Matching powers in a factorization for a hindered plane rotor

(a) A plane rotor has H = −d²/dθ² + V with V = −11/8 + (1/2) cos θ − (3/2) cos 2θ + (1/2) cos 3θ − (1/8) cos 4θ, on 2π-periodic functions and in units of its rotational constant. E₀ is its lowest energy. Choose the factorization so as to cancel as much of V as possible. Does it give E₀ exactly?
(b) As in (a), with V = −23/8 + cos θ − 3 cos 2θ + cos 3θ − (1/8) cos 4θ.

Bounds are rounded outwards (lower ones down, upper ones up). Percentages come from the rounded numbers as printed.

(a) The ground state has no node, so work among states even in θ. With c = cos θ ∈ [−1, 1], V = −c⁴ + 2c³ − 2c² − c.

For real W(θ), integrating ‖ψ′ + Wψ‖² by parts gives H = A†A + U, with A = d/dθ + W and U = V + W′ − W². As A†A ≥ 0, E₀ ≥ inf U, and a number lies under U if the difference can be written with no negative term. Take W = (ac + b) sin θ, and cancel the coefficients in U of
  c⁴: a² − 1 = 0, take a = 1
  c³: 2ab + 2 = 2b + 2 = 0, so b = −1

With W = (c − 1) sin θ,
  W′ = 2c² − c − 1 and W² = −c⁴ + 2c³ − 2c + 1
  U = −2
is constant. A annihilates χ = exp(−∫W), and χ is smooth and bounded. So E₀ = −2 exactly.

For comparison: take ψ = 1 − 2c + 2c², so that ψ′ = (2 − 4c) sin θ. Averaging over the normalized measure, ⟨cⁿ⁺²⟩/⟨cⁿ⟩ = (n + 1)/(n + 2) and odd moments vanish, so ⟨c²⟩ = 1/2, ⟨c⁴⟩ = 3/8, ⟨c⁶⟩ = 5/16 and ⟨c⁸⟩ = 35/128. Then
  norm = ⟨4c⁴ − 8c³ + 8c² − 4c + 1⟩ = 3/2 + 4 + 1 = 13/2
  kinetic = ⟨−16c⁴ + 16c³ + 12c² − 16c + 4⟩ = −6 + 6 + 4 = 4
  potential = ⟨−4c⁸ + 16c⁷ − 32c⁶ + 32c⁵ − 17c⁴ + 2c³ + 2c² − c⟩ = −35/32 − 10 − 51/8 + 1 = −527/32
and E₀ ≤ (4 − 527/32)/(13/2) = −399/208 < −1.918. That is too high by 4.1% of the zero-point energy (2.00).

(b) With c = cos θ ∈ [−1, 1], V = −c⁴ + 4c³ − 5c² − 2c.

Take W = (ac + b) sin θ, and cancel the coefficients in U of
  c⁴: a² − 1 = 0, take a = 1
  c³: 2ab + 4 = 2b + 4 = 0, so b = −2

With W = (c − 2) sin θ,
  W′ = 2c² − 2c − 1 and W² = −c⁴ + 4c³ − 3c² − 4c + 4
  U = −5
is constant. A annihilates χ = exp(−∫W), and χ is smooth and bounded. So E₀ = −5 exactly.

For comparison: take ψ = 1 − 7c + 8c², so that ψ′ = (7 − 16c) sin θ. Averaging over the normalized measure, ⟨cⁿ⁺²⟩/⟨cⁿ⟩ = (n + 1)/(n + 2) and odd moments vanish, so ⟨c²⟩ = 1/2, ⟨c⁴⟩ = 3/8, ⟨c⁶⟩ = 5/16 and ⟨c⁸⟩ = 35/128. Then
  norm = ⟨64c⁴ − 112c³ + 65c² − 14c + 1⟩ = 24 + 65/2 + 1 = 115/2
  kinetic = ⟨−256c⁴ + 224c³ + 207c² − 224c + 49⟩ = −96 + 207/2 + 49 = 113/2
  potential = ⟨−64c⁸ + 368c⁷ − 833c⁶ + 706c⁵ − 158c⁴ − 56c³ + 23c² − 2c⟩ = −35/2 − 4165/16 − 237/4 + 23/2 = −5209/16
and E₀ ≤ (113/2 − 5209/16)/(115/2) = −861/184 < −4.67. That is too high by 11% of the zero-point energy (3.00).